Weighted cluster bounds for the ionic Hubbard model on the rectangular lattice at n = 1

Spin-½ electrons move on an infinite two-dimensional lattice with sites A and B in each cell. Each cell's bonds, with the far end's cell offset in brackets, are of two types:
  α (chains): A–B, B–A(1,1), with t = 1
  β (between chains): B–A(1,0), B–A(0,1), with t = 0.5
Each site has four bonds.

  H = −Σ_bonds t T_ij + Σ_sites [(U/2) q_i² + ε q_i],

with T_ij = Σ_σ (c†_iσ c_jσ + h.c.) and q_i = n_i − 1. Here U = 8; ε = 1 on A; ε = −1 on B. There is n = 1 electron per site, and e is the ground-state energy per site. How well do clusters of 2 to 8 sites, and stars, bound e from below?

Bounds are rounded outwards (lower ones down, upper ones up), and levels are rounded down unless marked “about”. Unless stated otherwise, gaps and percentages come from the printed numbers.

Single bonds. Sharing each site's terms equally among its bonds writes H as a sum of two-site operators h.
  α, 2 per cell (1 = A, 2 = B): h = −T_12 + (q_1² + q_2²) + 0.25 q_1 − 0.25 q_2. Its covalent and two ionic singlets form [[0, −√2, −√2], [−√2, 2.5, 0], [−√2, 0, 1.5]]. With N = 0 to 4 electrons the lowest levels are 2, 1 − 0.25√17 ≥ −0.0308, −1.2576, 1 − 0.25√17 ≥ −0.0308 and 2.
  β, 2 per cell (1 = B, 2 = A): h = −0.5 T_12 + (q_1² + q_2²) − 0.25 q_1 + 0.25 q_2. Its covalent and two ionic singlets form [[0, −0.5√2, −0.5√2], [−0.5√2, 1.5, 0], [−0.5√2, 0, 2.5]]. The levels are 2, 1 − 0.25√5 ≥ 0.4409, −0.4298, 1 − 0.25√5 ≥ 0.4409 and 2.
The minima add, so e ≥ [2 × (−1.2576) + 2 × (−0.4298)]/2 = −1.6874.

Stars. Give each site its own terms and half of each of its bonds. Its neighbours then enter through a single orbital 2, with hopping ½√(Σt²).
  A: Σt² = 2 × 1² + 2 × 0.5², so h = −√0.625 T_12 + 4 q_1² + q_1, with lowest levels 3, 1.5 − 0.25√46 ≥ −0.1956, −0.5741, 2.5 − 0.25√110 ≥ −0.1221 and 5 for N = 0 to 4.
  B: Σt² = 2 × 1² + 2 × 0.5², so h = −√0.625 T_12 + 4 q_1² − q_1, with lowest levels 5, 2.5 − 0.25√110 ≥ −0.1221, −0.5741, 1.5 − 0.25√46 ≥ −0.1956 and 3 for N = 0 to 4.
So e ≥ [−0.5741 − 0.5741]/2 = −0.5741.

Upper bounds come from trial states. Uncorrelated sites, filled at random so as to minimize just the on-site terms, have energy 0. A Hartree–Fock state (local spins up to 0.46, hardly any net spin) gives e ≤ −0.3160. Separate strips holding 5/6 of the bonds, in matrix-product states of bond dimension 120, give e ≤ −0.3651. A gap is the distance from a lower bound to −0.3651, relative to the energy 0.3651 gained over the uncorrelated sites.

Anderson's clusters. Averaging a ground state over the lattice's symmetries keeps its energy and gives equivalent terms equal means. So if a cluster operator h has the same total coefficient, for each type of term, as one cell of H − μ Σ q_i, then 2e = ⟨h⟩, which is at least the lowest level λ of h over all sectors of particle number and Sᶻ. Each bound has its own best μ, and a cluster's means refer to a mixture of the lowest states of h with the right density. The table gives the lower bound on e when each total is shared equally, and when the shares are optimized. Sites are named by position, so B10 is site B of cell (1,0).
row | sites | shape | bonds | largest sector | equal weights | optimized | gap | seconds
(a) | A00 B00 A01 | path | 1α 1β | 9 | −1.1055 | −1.0175 | 179% | <0.1
(b) | B00 A01 B01 A11 | 4-ring | 2α 2β | 36 | −0.8852 | −0.8852 | 142% | <0.1
(c) | A00 B00 A01 A11 | star | 2α 1β | 36 | −0.6967 | −0.6967 | 91% | <0.1
(d) | A00 B00 A01 B01 A11 | 4-ring, one dangling site | 3α 2β | 100 | −0.6723 | −0.6059 | 66% | 0.2
(e) | A00 B00 A01 A10 A11 | star | 2α 2β | 100 | −0.6379 | −0.5964 | 63% | 0.1
(f) | B00 A01 B01 A11 B11 A12 | two 4-rings | 4α 3β | 400 | −0.6331 | −0.5470 | 50% | 0.4
(g) | A00 B00 A01 B01 A10 A11 | 4-ring, two dangling sites | 3α 3β | 400 | −0.7006 | −0.5662 | 55% | 1
(h) | A00 B00 A01 B01 A11 B11 A12 | two 4-rings, one dangling site | 5α 3β | 1225 | −0.5836 | −0.5060 | 39% | 3
(i) | A00 B00 A01 B01 A10 B10 A11 | two 4-rings, one dangling site | 4α 4β | 1225 | −0.7056 | −0.5514 | 51% | 2
(j) | B00 A01 B01 A11 B11 A12 B12 A22 | three 4-rings | 6α 4β | 4900 | −0.5660 | −0.4790 | 31% | 11
(k) | A00 B00 A01 B01 A10 B10 A11 B11 | two 4-rings, two dangling sites | 5α 4β | 4900 | −0.7005 | −0.4803 | 32% | 15
With equal weights (g), (i) and (k) each lose to some smaller cluster. Optimized, (f) with 6 sites beats every equal-weight row. At equal size, optimized (c) beats (b) and (e) beats (d) despite having fewer bonds.

Number the sites as listed, from 1. Row (a) has bonds α 12, β 23. Its optimized weights, at μ = −0.12, round to
  h = −2 T_12 − T_23 + 4.08 q_1² − 0.08 q_3² + 4 q_2² + 1.13 q_1 − 0.01 q_3 − 0.88 q_2.
With 0, 1, 2, … electrons the lowest levels are about 7.76, 1.51, −2.032, −2.035, −2.032, 1.78, 8.24. The proved minimum gives e ≥ −2.0353/2 ≥ −1.0177. A separate certificate, not shown, has less rounded coefficients, and its own minimum over all particle numbers gives −1.0175.

Row (e) has bonds α 12 25, β 23 24. Its optimized weights, at μ = −1.06, round to
  h = −2(T_12 + T_25)/2 − (T_23 + T_24)/2 + 3.64(q_1² + q_5²)/2 + 0.36(q_3² + q_4²)/2 + 4 q_2² + 1.73(q_1 + q_5)/2 + 0.33(q_3 + q_4)/2 + 0.06 q_2.
The levels are about 5.88, 1.28, −0.54, −1.154, −1.195, −1.193, −0.86, −0.42, 1.77, 5.10, 10.12. The proved minimum gives e ≥ −1.1949/2 ≥ −0.5975. A separate certificate with less rounded coefficients gives −0.5964.

Row (f) has bonds α 14 23 36 45, β 12 34 56. Its optimized weights, at μ = 0, round to
  h = −(T_14 + T_45)/2 − (T_23 + T_36)/2 − 0.22(T_12 + T_56)/2 − 0.78 T_34 + 0.77(q_2² + q_6²)/2 + 3.23 q_4² + 0.77(q_1² + q_5²)/2 + 3.23 q_3² + 0.23(q_2 + q_6)/2 + 0.77 q_4 − 0.23(q_1 + q_5)/2 − 0.77 q_3.
The levels are about 8.00, 3.55, 0.79, 0.11, −0.44, −0.86, −1.094, −0.86, −0.44, 0.11, 0.79, 3.55, 8.00. The proved minimum gives e ≥ −1.0940/2 = −0.5470.

Row (h) has bonds α 12 25 34 47 56, β 23 45 67. In its certificate, at μ = −0.26, h is the sum over rows of the coefficient times the average of the operators.
operators | equal share | mean at equal shares (uncertified) | optimized coefficient, rounded
T_ij on α bonds, total −2:
  T_12 | 1/5 | 0.96 | −0.28
  T_25 | 1/5 | 0.61 | −0.74
  T_34 | 1/5 | 0.87 | −0.3
  T_47 | 1/5 | 0.74 | −0.26
  T_56 | 1/5 | 0.86 | −0.42
T_ij on β bonds, total −1:
  T_23 | 1/3 | 0.49 | −0.31
  T_45 | 1/3 | 0.35 | −0.62
  T_67 | 1/3 | 0.59 | −0.07
q_i² on A, total 4:
  q_1² | 1/4 | 0.09 | 0.08
  q_3² | 1/4 | 0.11 | 0.45
  q_5² | 1/4 | 0.14 | 3.31
  q_7² | 1/4 | 0.11 | 0.16
q_i² on B, total 4:
  q_2² | 1/3 | 0.15 | 2.11
  q_4² | 1/3 | 0.14 | 1.69
  q_6² | 1/3 | 0.11 | 0.2
q_i on A, total 1.26:
  q_1 | 1/4 | −0.03 | 0.08
  q_3 | 1/4 | −0.03 | 0.19
  q_5 | 1/4 | −0.04 | 0.87
  q_7 | 1/4 | −0.04 | 0.12
q_i on B, total −0.74:
  q_2 | 1/3 | 0.04 | −0.42
  q_4 | 1/3 | 0.04 | −0.33
  q_6 | 1/3 | 0.03 | 0.01
The levels are about 7.48, 4.04, 1.42, −0.28, −0.66, −0.88, −1.012, −1.012, −0.84, −0.57, −0.24, 0.46, 1.77, 3.98, 8.52. The proved minimum gives e ≥ −1.0122/2 = −0.5061. A separate certificate with less rounded coefficients gives −0.5060. Equal weights let ⟨T_12⟩ exceed ⟨T_25⟩ by 0.35, and the optimum brings both to about 0.71.

Reweighting (h) gains 0.0776, or 36% of its gap at equal weights. By the unrounded bounds of separate runs, reweighting only T_ij gives 12% of that gain, only q_i² gives 12% and only q_i gives under 1%. Reweighting all but T_ij gives 14%, all but q_i² gives 13% and all but q_i gives 85%.

The gap 0.1409 of (h) splits among the terms of H by the difference of their uncertified means:
term | coefficient per site | mean in the bound | in the best trial state | part of the gap
T_ij on α bonds | −1 | 0.7124 | 0.6161 | 0.096
T_ij on β bonds | −0.5 | 0.4781 | 0.1202 | 0.179
q_i² on A | 2 | 0.1201 | 0.0865 | −0.067
q_i² on B | 2 | 0.1259 | 0.0865 | −0.079
q_i on A | 0.5 | −0.0466 | −0.0348 | 0.006
q_i on B | −0.5 | 0.0466 | 0.0348 | 0.006

Result: −0.4790 ≤ e ≤ −0.3651, a gap of 31%. The lower bound comes from row (j), by a separate certificate that is not shown. The best mean-field energy found, −0.3160, is too high by 0.0491 to 0.1630.